Casimir inequalities for a spin-(5/2, ½) Heisenberg strip with two sites, one triangle and one square per cell

Each cell n ∈ ℤ has spins aₙ and bₙ of lengths 5/2 and ½ (ħ = 1), and

H = Σₙ [aₙ·bₙ + aₙ·aₙ₊₁ + 2 aₙ·aₙ₊₂ + bₙ·bₙ₊₁].

Bound the ground-state energy per cell, e, in exact rationals by adding angular momenta.

Bounds are rounded outwards (lower ones down, upper ones up), but a fraction's decimal after ≈ is rounded to the nearest. The gap and percentages come from the printed bounds.

Averaged over n, let x = ⟨aₙ·bₙ⟩, y = ⟨aₙ·aₙ₊₁⟩, z = ⟨aₙ·aₙ₊₂⟩ and u = ⟨bₙ·bₙ₊₁⟩, so that e = x + y + 2z + u. A block here is two groups of spins, with one coupling inside each and one between them. The pairs in a group of total length A add up to [A(A + 1) − Σs(s + 1)]/2, and groups of lengths A ≥ B have a scalar product in [−B(A + 1), AB]. A block's lowest level, averaged over its images under the lattice's symmetries, is a linear inequality on the means, and a linear program combines these.

Single bonds give x ≥ −7/4, y ≥ −35/4, z ≥ −35/4 and u ≥ −3/4, so e ≥ −7/4 − 35/4 − 35/2 − 3/4 = −115/4 = −28.75.

Blocks of three spins:
- b₂·(b₁ + a₂) ≥ −½×(3 + 1), so x + u ≥ −2 (the last optimum had −5/2).
- With a₁ + a₃ of length 0, 1, 2, 3, 4 or 5, 4 a₂·(a₁ + a₃) + 7 a₁·a₃ is at least −245/4, −273/4, −273/4, −237/4, −165/4 or −65/4, so 8y + 7z ≥ −273/4 (was −525/4).
- a₃·(a₁ + a₅) ≥ −5/2×(5 + 1), so z ≥ −15/2 (was −35/4).
Then e = (x + u) + (1/8)(8y + 7z) + (9/8)z ≥ −2 − 273/32 − 135/16 = −607/32 ≈ −18.9688. An optimal point is x = −7/4, y = −63/32, z = −15/2, u = −1/4.

Blocks of four spins:
- a₃·(a₁ + b₃ + a₅) ≥ −5/2×(11/2 + 1), so x + 2z ≥ −65/4 (was −67/4).
- b₂·(b₁ + a₂ + b₃) ≥ −½×(7/2 + 1), so x + 2u ≥ −9/4.
Then e = (1/2)(x + 2z) + (1/2)(x + 2u) + (1/8)(8y + 7z) + (1/8)z ≥ −65/8 − 9/8 − 273/32 − 15/16 = −599/32 ≈ −18.7188. An optimal point is x = −5/4, y = −63/32, z = −15/2, u = −1/2. Such blocks of five or six gain nothing in x, y, z and u alone.

Bring in the uncoupled p = ⟨aₙ·aₙ₊₃⟩ and q = ⟨aₙ·aₙ₊₄⟩, which must cancel in the end:
- Of the 11 choices of length for a₁ + a₂ + a₄ + a₅, 12 a₃·(a₁ + a₂ + a₄ + a₅) + 5 (a₁·a₂ + a₁·a₄ + a₁·a₅ + a₂·a₄ + a₂·a₅ + a₄·a₅) is least at 5 and 6, the first giving −180 − 25/2 = −385/2, so 34y + 29z + 10p + 5q ≥ −385/2.
- With a₁ + a₂ of length 0, 1, 2, 3, 4 or 5, −8 a₅·(a₁ + a₂) + 5 a₁·a₂ is at least −175/4, −235/4, −275/4, −295/4, −295/4 or −275/4, so 5y − 8p − 8q ≥ −295/4.
- With a₁ + a₅ of length 0, 1, 2, 3, 4 or 5, 2 a₃·(a₁ + a₅) + a₁·a₅ is at least −35/4, −59/4, −79/4, −91/4, −95/4 or −95/4, so 4z + q ≥ −95/4.
Then e = (9/23)(x + 2z) + (5/23)(x + u) + (9/23)(x + 2u) + (4/161)(34y + 29z + 10p + 5q) + (5/161)(5y − 8p − 8q) + (20/161)(4z + q) ≥ −585/92 − 10/23 − 81/92 − 110/23 − 1475/644 − 475/161 = −11397/644 ≈ −17.6972. An optimal point is x = −7/4, y = −771/644, z = −29/4, u = −1/4, p = 1037/322, q = 21/4.

Bring in the uncoupled r = ⟨aₙ·bₙ₊₁ + bₙ·aₙ₊₁⟩/2 and t = ⟨aₙ·bₙ₊₂ + bₙ·aₙ₊₂⟩/2, which must cancel in the end:
- Of the 11 choices of length for a₁ + a₂ + b₃ + a₄ + a₅, 13 a₃·(a₁ + a₂ + b₃ + a₄ + a₅) + 5 (a₁·a₂ + a₁·b₃ + a₁·a₄ + a₁·a₅ + a₂·b₃ + a₂·a₄ + a₂·a₅ + b₃·a₄ + b₃·a₅ + a₄·a₅) is least at 11/2 and 13/2, the first giving −845/4 + 0 = −845/4, so 13x + 36y + 31z + 10p + 5q + 10r + 10t ≥ −845/4.
- With a₁ + b₃ + a₅ of length ½, 3/2, 5/2, 7/2, 9/2 or 11/2, 11 a₃·(a₁ + b₃ + a₅) + 5 (a₁·b₃ + a₁·a₅ + b₃·a₅) is at least −63, −94, −120, −130, −135 or −135, so 11x + 22z + 5q + 10t ≥ −135.
- With b₁ + a₂ of length 2 or 3, 6 b₂·(b₁ + a₂) + b₁·a₂ is at least −9 − 7/4 = −43/4 or −12 + 5/4 = −43/4, so 6x + 6u + r ≥ −43/4.
- Of the 11 choices of length for a₁ + a₂ + a₄ + a₅, −12 b₃·(a₁ + a₂ + a₄ + a₅) + a₁·a₂ + a₁·a₄ + a₁·a₅ + a₂·a₄ + a₂·a₅ + a₄·a₅ is least at 5 and 6, the first giving −30 − 5/2 = −65/2, so 2y + z + 2p + q − 24r − 24t ≥ −65/2.
- With a₁ + a₂ + b₃ of length ½, 3/2, 5/2, 7/2, 9/2 or 11/2, −9 a₅·(a₁ + a₂ + b₃) + 5 (a₁·a₂ + a₁·b₃ + a₂·b₃) is at least −55, −70, −80, −85, −85 or −80, so 5y − 9p − 9q + 5r − 4t ≥ −85.
- With b₁ + b₂ of length 0 or 1, −2 a₃·(b₁ + b₂) + 5 b₁·b₂ is at least 0 − 15/4 = −15/4 or −5 + 5/4 = −15/4, so 5u − 2r − 2t ≥ −15/4.
- a₁·a₅ ≤ 5/2×5/2, so q ≤ 25/4.
Then e = (4293/178594)(13x + 36y + 31z + 10p + 5q + 10r + 10t) + (2411/6869)(x + 2z) + (345/13738)(11x + 22z + 5q + 10t) + (69/6869)(6x + 6u + r) + (63/178594)(2y + z + 2p + q − 24r − 24t) + (184/6869)(5y − 9p − 9q + 5r − 4t) + (1291/6869)(5u − 2r − 2t) − (69/13738)q ≥ −279045/54952 − 156715/27476 − 46575/13738 − 2967/27476 − 315/27476 − 15640/6869 − 19365/27476 − 1725/54952 = −475457/27476 ≈ −17.3044.

All two-group blocks of up to six among nine consecutive spins (ordered a₁, b₁, a₂, …), with 13 unknowns, give e ≥ −17.1929 from 13 inequalities, a separate certificate that is not printed. The uncoupled p, q, r and t were picked with hindsight, by trying subsets of the means in this program's certificate.

From above, take products of blocks in which two groups at full length are coupled to their least total spin. The projection theorem gives the moments, and a bond between blocks has their product. Periods of 1, 2, 3 and 4 cells were searched.
- Single spins, repeated every four cells: point a₁, b₂, b₃, a₄ up and b₁, a₂, a₃, b₄ down. Then x = −5/4, y = (−2×25/4 + 2×25/4)/4 = 0, z = −25/4 and u = (−2×1/4 + 2×1/4)/4 = 0, so e ≤ −55/4 = −13.75.
- Pairs: nothing lower was found.
- Up to four spins: nothing lower was found.

Numerically, locally translation-invariant density matrices on 7 spins certify e ≥ −18.424 (5 s for the best cluster tried), and a matrix-product state of bond dimension 32 certifies e ≤ −15.765 (3 s). The gap between the rational bounds −17.1929 (from all two-group blocks) and −55/4 is 3.44, about 22% of |e| ≈ 15.765.

The matrix-product state has x = −1.4055, y = −0.3366, z = −6.9848, u = −0.0536, p = 0.6318, q = 5.3886, r = 0.0553 and t = 1.1473 (uncertified). Its excess over −475457/27476, which includes its own error, is the sum of each inequality's slack times its multiplier:

inequality | slack | multiplier | product
13x + 36y + 31z + 10p + 5q + 10r + 10t ≥ −845/4 | 9.6191 | 4293/178594 | 0.2312
x + 2z ≥ −65/4 | 0.8749 | 2411/6869 | 0.3071
11x + 22z + 5q + 10t ≥ −135 | 4.2899 | 345/13738 | 0.1077
6x + 6u + r ≥ −43/4 | 2.0507 | 69/6869 | 0.0206
2y + z + 2p + q − 24r − 24t ≥ −65/2 | 2.6318 | 63/178594 | 0.0009
5y − 9p − 9q + 5r − 4t ≥ −85 | 24.8207 | 184/6869 | 0.6649
5u − 2r − 2t ≥ −15/4 | 1.0768 | 1291/6869 | 0.2024
q ≤ 25/4 | 0.8614 | 69/13738 | 0.0043

These products, from the rounded means, add up to 1.5391.

With coupling J on the x, y and u bonds, e = Jx + Jy + 2z + Ju. Keep to coupled pairs. Other blocks then matter too:
- With a₂ + a₃ of length 0, 1, 2, 3, 4 or 5, 2 (a₁ + a₄)·(a₂ + a₃) + 3 a₂·a₃ is at least −105/4, −141/4, −165/4, −177/4, −177/4 or −165/4, so 7y + 4z ≥ −177/4.
- With a₂ + a₃ of length 0, 1, 2, 3, 4 or 5, (a₁ + a₄)·(a₂ + a₃) + 2 a₂·a₃ is at least −35/2, −43/2, −47/2, −47/2, −43/2 or −35/2, so 2y + z ≥ −47/4.
- With a₂ + a₃ of length 0, 1, 2, 3, 4 or 5, (a₁ + a₄)·(a₂ + a₃) + 3 a₂·a₃ is at least −105/4, −117/4, −117/4, −105/4, −81/4 or −45/4, so 5y + 2z ≥ −117/4.
- With a₁ + a₃ of length 0, 1, 2, 3, 4 or 5, 8 a₂·(a₁ + a₃) + 5 a₁·a₃ is at least −175/4, −267/4, −339/4, −375/4, −375/4 or −355/4, so 16y + 5z ≥ −375/4.
- With a₁ + a₃ of length 0, 1, 2, 3, 4 or 5, 2 a₂·(a₁ + a₃) + a₁·a₃ is at least −35/4, −59/4, −79/4, −91/4, −95/4 or −95/4, so 4y + z ≥ −95/4.

J | optimal x, y, z, u | e ≥
0 to 16/15 | −5/4, −63/32, −15/2, −1/2 | −15 − (119/32)J
16/15 to 14/11 | −115/68, −147/68, −495/68, −19/68 | −495/34 − (281/68)J
14/11 to 7/2 | −7/4, −61/28, −29/4, −1/4 | −29/2 − (117/28)J
7/2 to 4 | −7/4, −11/4, −25/4, −1/4 | −25/2 − (19/4)J
4 to 5 | −7/4, −23/4, −1/4, −1/4 | −1/2 − (31/4)J
5 to 32/5 | −7/4, −165/28, 3/28, −1/4 | 3/14 − (221/28)J
32/5 to 8 | −7/4, −25/4, 5/4, −1/4 | 5/2 − (33/4)J